A Delsarte–Yudin test of the axes through the tensor product of simplices with 4 and 4 vertices as a ground state of 1/(r² + 2) on ℝP⁸

N = 16 undirected axes in ℝ⁹ act as classical particles. Two at an angle θ have the distance r = sin θ. The energy E sums 1/(r² + 2) over all 120 pairs, and E₀ is its minimum. The candidate is the axes through the tensor products of unit vectors to the vertices of regular simplices of 4 and 4 points.

Bounds are rounded outwards (lower ones down, upper ones up). Unlike other decimals, differences from a bound (also as percentages) use its printed value.

Inner products multiply. Changing a factor contributes −1/3 and −1/3 respectively, in 3 and 3 ways. For axes these inner products are squared.

With t = cos²θ, a pair has f(t) = 1/(3 − t). The zonal polynomials of ℝP⁸ are P₁ = (9t − 1)/8, P₂ = (143t² − 66t + 3)/80, P₃ = (221t³ − 195t² + 39t − 1)/64, … Decimals are calculated from unrounded values, and then rounded.
t | partners n | f | P₁ | P₂ | P₃
1/81 | 9 | 81/242 | −1/9 | 181/6561 | −4549/531441
1/9 | 6 | 9/26 | 0 | −13/405 | 14/729
So E/N = ½ Σ n f = 16011/6292. The candidate's structure factors S_k = 1 + Σ n P_k are S₁ = 0, S₂ = 3848/3645, S₃ = 61304/59049, so it's a 1-design. Any configuration's S_k are sums of squares, and for h = Σ c_k P_k,
2E/N = 16c₀ − h(1) + Σ n (f − h) + Σ_(k≥1) c_k S_k.
A bound needs h ≤ f and c₁, c₂, … ≥ 0.

Interpolating f at its own 1/81, 1/81, 1/9, 1/9 gives Newton coefficients 81/242, 6561/58564, 59049/1522664, 0.013423867, and h = 0.34695554 + 0.11668226 P₁ + 0.027301624 P₂ + 0.0038874546 P₃. It proves E₀/N ≥ 2.52823, and misses the candidate by (c₂S₂ + c₃S₃)/2 ≈ 0.0164.

With S₁ = 0 the 15 partners have the mean t = 7/135, so Jensen's inequality suggests a tangent nearby. At t = 1/19, f = 19/56 and f′ = 361/3136, so the tangent is h = 4883/14112 + (361/3528) P₁. The slack f − h = (361/3136)(t − 1/19)²/(3 − t) is nonnegative on [0, 1). Hence E₀/N ≥ (16c₀ − h(1))/2 = (16 × 4883/14112 − 703/1568)/2, and
2.543969 ≤ E₀/N ≤ 2.544660.

These bounds differ by 0.000691, which is 1.2% of the 0.0576 saved over random positions. Of the slack, 40.8% comes from t = 1/81 and 59.2% from t = 1/9. The candidate is not a ground state: numerical descent reaches a verified E/N ≤ 2.544109, which is below the candidate's E/N by 0.000551, or 80% of the gap. So 2.543969 ≤ E₀/N ≤ 2.544109.